Lowest energy at 4 flux quanta per cell in a square lattice with plane group p4gm

A spinless charge in the infinite plane has H = (−i∇ − A)² + V, with

V = −0.5 C₁ + 0.5 C₂ + 0.6 C₃
C₁ = cos 2x + cos 2y
C₂ = sin 2x sin y − sin x sin 2y
C₃ = cos 2x cos 2y

Lengths are in units of a/2π and energies of (2πħ/a)²/2m, for a square of side a. Reciprocal vectors G = (h, j) have integer entries, and |G|² = h² + j². The field B = curl A is uniform, and B times the cell's area is 2π × 4. Bound the bottom E₀ of the spectrum.

Bounds are rounded outwards (lower ones down, upper ones up) unless marked ≈, and the factors exp(−X/2) and √(1 − exp(−X)) below are rounded up. Percentages come from the printed numbers.

The cell's area is 4π², so B ≈ 0.6366198, and without V the Landau levels are (2n + 1)B. Term by term V ≥ −(0.5×2 + 0.5×2 + 0.6×1) = −2.6, and subdividing the cell proves V ≥ v = −0.812. Hence E₀ ≥ B + v ≥ −0.176. By the diamagnetic inequality, E₀ is also at least its value with no field, which plane waves put above −0.086. To mix the two, let K = (−i∇ − A)² ≥ B and write H = 0.8K + (0.2K + V). The bracket is at least the bottom of −0.2∇² + V, which plane waves put above −0.268. So E₀ ≥ 0.8B − 0.268 ≥ 0.241, better than either.

Let P project on the lowest Landau level. It turns a wave exp(iG·r) into exp(−X/2) times a unitary, with X = |G|²/2B. These are the waves of V and V²:

wave | G² | sum of coefficients' sizes ≤ | X | exp(−X/2) ≤
C₁ | 4 | 2 | 3.142 | 0.208
C₂ | 5 | 2 | 3.93 | 0.141
C₃ | 8 | 1 | 6.28 | 0.044
C₄ = cos x cos y | 2 | 1 | 1.571 | 0.456
C₅ = cos 3x cos y + cos x cos 3y | 10 | 2 | 7.85 | 0.020
C₆ = sin 3x sin 2y − sin 2x sin 3y | 13 | 2 | 10.2 | 0.007
C₇ = cos 4x + cos 4y | 16 | 2 | 12.6 | 0.002
C₈ = sin 4x sin y − sin x sin 4y | 17 | 2 | 13.4 | 0.002
C₉ = cos 3x cos 3y | 18 | 1 | 14.1 | 0.001
C₁₀ = cos 4x cos 2y + cos 2x cos 4y | 20 | 2 | 15.7 | 0.001
C₁₁ = sin 4x sin 3y − sin 3x sin 4y | 25 | 2 | 19.6 | 0.001
C₁₂ = cos 4x cos 4y | 32 | 1 | 25.1 | 0.001

So ‖PVP‖ ≤ 1×0.208 + 1×0.141 + 0.6×0.044 = 0.3754. Each wave leaks out of the level with amplitude √(1 − exp(−X)), so the squared coupling to higher levels is at most (1×0.979 + 1×0.991 + 0.6×1)² ≤ 6.605. It's also at most ‖PV²P‖, and
V² = 0.465 − 0.3625 C₁ + 0.25 C₂ + 0.5 C₃ − 0.125 C₄ + 0.125 C₅ + 0.25 C₆ + 0.1525 C₇ − 0.4 C₈ − 0.125 C₉ − 0.2375 C₁₀ + 0.15 C₁₁ + 0.09 C₁₂
makes that at most 0.465 + 0.725×0.208 + 0.5×0.141 + 0.5×0.044 + 0.125×0.456 + 0.25×0.02 + 0.5×0.007 + 0.305×0.002 + 0.8×0.002 + 0.125×0.001 + 0.475×0.001 + 0.3×0.001 + 0.09×0.001 ≤ 0.777. The two blocks of H are at least B − 0.3754 ≥ 0.2612 and 3B + v ≥ 1.0978. The 2×2 matrix with that diagonal and squared coupling 0.777 gives E₀ ≥ −0.297, which is no improvement. From above, the level's Gaussian state damps each wave by exp(−X). Centred at (0, 0)π, where C₁ ≈ 2.00, C₂ ≈ 0 and C₃ ≈ 1.00, it gives E₀ ≤ 0.595.

The unitaries for (1, 0) and (0, 1) commute up to exp(±2πi × 1/4), so they reduce to 4×4 clock and shift matrices, times phases exp(iθ₁) and exp(iθ₂). Now let P keep N levels. At each θ, Ritz's method gives an upper bound. Any E < (2N + 1)B + v is a lower one if no eigenvalue falls below it on subtracting [PV²P − (PVP)²]/[(2N + 1)B + v − E] (Schur). The best state's energy is stationary in θ, so a grid of half-spacing δ misses it by at most ½Σ|V(G)|(|h| + |j|)²δ² ≈ 11.3δ², an allowance that the lower bounds include.

N | (2N + 1)B + v | E₀ ≥ | E₀ ≤ | width/(B − E₀) | allowance for θ | time
1 | 1.10 | 0.117 | 0.370 | 87% | 0.0024 | 1.7 s
2 | 2.37 | 0.267 | 0.369 | 35% | 0.0024 | 0.5 s
4 | 4.92 | 0.323 | 0.369 | 16% | 0.00027 | 1.1 s
8 | 10.01 | 0.3440 | 0.3527 | 3.0% | 3.0×10⁻⁵ | 2.0 s
20 | 25.29 | 0.344895 | 0.344939 | 0.015% | 3.0×10⁻⁵ | 7.4 s

So 0.344895 ≤ E₀ ≤ 0.344939, and the lattice lowers the energy by between 0.291680 and 0.291725. The lowest level's upper bound alone finds 91% of the proved 0.291680. At other fields:

flux quanta | B | E₀ | B − E₀
0 | 0 | [−0.086, −0.085] | [0.085, 0.086]
2 | 0.3183 | [0.176, 0.187] | [0.131, 0.143]
4 | 0.6366198 | [0.344895, 0.344939] | [0.291680, 0.291725]
8 | 1.2732 | [0.890, 0.892] | [0.381, 0.384]